Ground-state bootstrap of coupled anharmonic modes

On the whole of ℝ², with ħ = 1, H = ½(p_x² + p_y²) + V and
  V = x² + 0.1x⁴ − 2y² + 0.5y⁴ − 0.25x²y.
Bound the ground energy E₀ on both sides.

Bounds, including derived ones, are rounded outwards (lower ones down, upper ones up). Widths and growth factors come from the printed numbers, and keep two significant digits.

The ground state is invariant under x → −x. The partial derivatives of V are
  V_x = 0.4x³ − 0.5xy + 2x
  V_y = 2y³ − 0.25x² − 4y
Stationarity, ⟨[H, O]⟩ = 0, gives
  O = xp_x: ⟨p_x²⟩ = 0.4⟨x⁴⟩ − 0.5⟨x²y⟩ + 2⟨x²⟩
  O = yp_y: ⟨p_y²⟩ = 2⟨y⁴⟩ − 0.25⟨x²y⟩ − 4⟨y²⟩
  O = p_y: 2⟨y³⟩ − 0.25⟨x²⟩ − 4⟨y⟩ = 0
So E₀ = ⟨ε⟩, with ε = 0.3x⁴ + 1.5y⁴ − 0.625x²y + 2x² − 4y².

Every state has ⟨O†O⟩ ≥ 0, and the ground state also has ⟨O†[H, O]⟩ ≥ 0, as O cannot lower its energy. For O = ∂_x + W, with a polynomial W, these are ⟨P⟩ ≥ 0 and ⟨N⟩ ≥ 0, where
  P = xV_x + W² − W_x, N = ½V_xx − 2WV_x + 0.5|∇W|², and likewise in the other variables.

From below:
  O = ∂_x + 1.5x − 0.1xy: P₁ = 0.4x⁴ + 0.01x²y² − 0.8x²y + 4.25x² + 0.1y − 1.5
  O = ∂_y − 0.1 + 0.3y − 0.4x² + 0.1y²: P₂ = 0.16x⁴ − 0.08x²y² + 2.01y⁴ − 0.49x²y + 0.06y³ + 0.08x² − 3.93y² − 0.26y − 0.29
  ε − 0.5P₁ − 0.5P₂ = 0.02x⁴ + 0.035x²y² + 0.495y⁴ + 0.02x²y − 0.03y³ − 0.165x² − 2.035y² + 0.08y + 0.895
This equals −1.45 + vᵀGv, where the positive pivots of G's Gaussian elimination show that it is a sum of squares:
  v = (y², x², y, 1), G = [0.495, 0.0175, −0.015, −1.03; 0.0175, 0.02, 0.01, −0.0825; −0.015, 0.01, 0.025, 0.04; −1.03, −0.0825, 0.04, 2.345], pivots ≈ 0.50, 0.019, 0.019, 0.031
Hence E₀ ≥ −1.45.

From above:
  O = ∂_x + 1.7x: N₃ = −1.36x⁴ + 1.7x²y − 6.2x² − 0.25y + 2.445
  O = ∂_y + 1.2y: N₄ = −4.8y⁴ + 0.6x²y + 12.6y² − 1.28
  −ε − 0.31N₃ − 0.315N₄ + 0.011V_y = 0.1216x⁴ + 0.012y⁴ − 0.091x²y + 0.022y³ − 0.08075x² + 0.031y² + 0.0335y − 0.35475
This equals −0.39 + vᵀGv:
  v = (y², x², y, 1), G = [0.012, 0, 0.011, −0.001; 0, 0.1216, −0.0455, −0.040375; 0.011, −0.0455, 0.033, 0.01675; −0.001, −0.040375, 0.01675, 0.03525], pivots ≈ 0.012, 0.12, 0.0059, 0.021
Hence E₀ ≤ 0.39.

Give weight 1 to x and y and weight 2 to each momentum. Both conditions, for all O up to a total weight, and stationarity, for products of two such O, form a semidefinite program in the moments. Its least and greatest ⟨H⟩ bound E₀, and its duals are checked exactly. The width between the bounds is relative to the zero-point energy, E₀ − min V ≈ 1.85.

constraints | free moments | lower | upper | width | seconds
⟨V⟩ with position moments only | 8 | −2.0001 | none | — | 0.02
weight 2, without ⟨O†[H, O]⟩ ≥ 0 | 7 | −1.23 | none | — | 0.03
weight 2 (8 operators) | 10 | −1.23 | 0.35 | 0.85 | 0.05
weight 3 (16 operators) | 20 | −0.28 | 0.29 | 0.31 | 0.08
weight 4 (30 operators) | 30 | −0.1576 | 0.08 | 0.13 | 0.2
weight 5 (50 operators) | 48 | −0.15351 | −0.110 | 0.024 | 0.8
weight 6 (80 operators) | 65 | −0.1533846 | −0.15313 | 1.4×10⁻⁴ | 3
weight 7 (120 operators) | 93 | −0.15338061 | −0.15338017 | 2.4×10⁻⁷ | 13

Trial states give E₀ ≤ −0.1498 (Hartree product) and E₀ ≤ −0.15338051 (44 oscillator states a variable). The bootstrap's upper bound passes the first at weight 6.

With constraints left out at weight 6, each bound's distance from the opposite end of the best interval, [−0.15338061, −0.15338051], grows by the factor in brackets:

restriction | lower | upper
momenta appear in no product | −0.34 (×46000) | 0.32 (×1900)
no product of two momenta | −0.15377 (×95) | 0.04 (×770)
no O above weight 2 mixes variables | −0.15355 (×41) | −0.134 (×77)
⟨O†[H, O]⟩ ≥ 0 only to weight 5, stationarity kept | −0.15349 (×27) | −0.112 (×170)
no O of weight 6 acts on y | −0.15351 (×32) | −0.124 (×120)

The same constraints bound other means. The further columns are uncertified.

mean of | certified at weight 6 | a loose optimum at weight 2, without ⟨O†[H, O]⟩ ≥ 0 | Hartree product state
y | [0.7412, 0.7433] | 0.011 | 0.77
x² | [0.35463, 0.35471] | 0.35 | 0.35
y² | [1.46057, 1.46106] | 2.03 | 1.46
x²y² | [0.53142, 0.53170] | 0.71 | 0.51
x⁴ | [0.36835, 0.36849] | 0.15 | 0.36
p_x² | [0.71115, 0.71131] | 0.73 | 0.71

The covariance of x² and y² is in [0.01316, 0.01374], so they are correlated. The variance of x is at least 0.354, so the dipole sum rule makes its polarizability at least 4 × 0.354² ≥ 0.501. The harmonic approximation min V + ½Σω, with min V ≈ −2 and ω ≈ 1.14, 2.83, gives −0.015, which is provably too high.